Inner projections for two particles on a 3-sphere, with dipolar repulsion

Two spin-½ fermions on the surface of a 3-sphere in ℝ⁴ have H = −½(∇₁² + ∇₂²) + V, with V = 2/r³ along the chord r, for unit radius. E is the lowest level of symmetry ¹S, whose states are functions of r alone.

Bounds are rounded outwards (lower ones down, upper ones up). Gaps come from the printed numbers.

Write the state as f(r) times the free state with orbital momenta 0 and 0. On f, H = K + V, and means ⟨…⟩ have the weight r²(4 − r²)^(1/2) on [0, 2]. Here Krᵏ = ¼k(k + 4) rᵏ − k(k + 1) rᵏ⁻², so Kr = −2/r + (5/4)r and Kr² = −6 + 3r². Its levels are 0, 3, 8, … ⟨Krᵏ⟩ = 0 and ⟨r⟩ = μ = (64/15)/π ≈ 1.358122 give ⟨r⁻¹⟩ = (5/8)μ, ⟨r²⟩ = 2, ⟨r³⟩ = (16/7)μ, ⟨r⁴⟩ = 5, ⟨r⁵⟩ = (128/21)μ, ⟨r⁶⟩ = 14 and ⟨r⁷⟩ = (4096/231)μ.

Schwarz's inequality gives V ≥ |g⟩⟨g|/⟨g²/V⟩ for any g. Choosing g = (K − ε)f makes this weaker repulsion solvable: it lifts as many of K's levels above ε as the quadratic form G = ⟨fg⟩ + ⟨g²/V⟩ has negative directions. Try f = 1, with Kf = 0 and 1/V = r³/2:
⟨r³f²⟩ = ⟨r³⟩ = (16/7)μ.
So G ≈ 1.5521ε² − ε, negative from 0 to 0.644. Hence E ≥ 0.644.

At ε = 1.046, one level must be lifted:
f = 1 − 4r + 0.13r²
g = 8/r − 1.826 − 0.816r + 0.25402r²
⟨fg⟩ ≈ ⟨8/r − 33.826 + 7.528r + 3.28064r² − 1.12216r³ + 0.0330226r⁴⟩ ≈ −13.5686
⟨g²/V⟩ ≈ ⟨32r − 14.608r² − 4.860862r³ + 3.522176r⁴ − 0.1309125r⁵ − 0.2072803r⁶ + 0.03226308r⁷⟩ ≈ 13.5566.
G ≈ −0.0120 < 0, so E ≥ 1.046. Bazley's projection on 1, 2, 4, 8 and 16 of K's eigenfunctions gives 0.644, 0.942, 1.0401, 1.04929 and 1.049386.

Building f from the first n of 1, r, r², …, with Rayleigh–Ritz in r, r², r³, …, encloses E. Gaps are relative to V's shift of this level, about 1.05.
n | lower | upper | gap | time
2 | 1.045 | 1.069 | 2.3% | 10 ms
3 | 1.0466 | 1.0531 | 0.62% | 20 ms
4 | 1.0475 | 1.0499 | 0.23% | 20 ms
6 | 1.04924 | 1.04947 | 0.022% | 20 ms
8 | 1.049401 | 1.049426 | 0.0024% | 30 ms
12 | 1.0494050 | 1.0494062 | 0.00011% | 70 ms
16 | 1.049406033 | 1.049406079 | 4.4×10⁻⁶% | 0.12 s
So 1.049406033 ≤ E ≤ 1.049406079.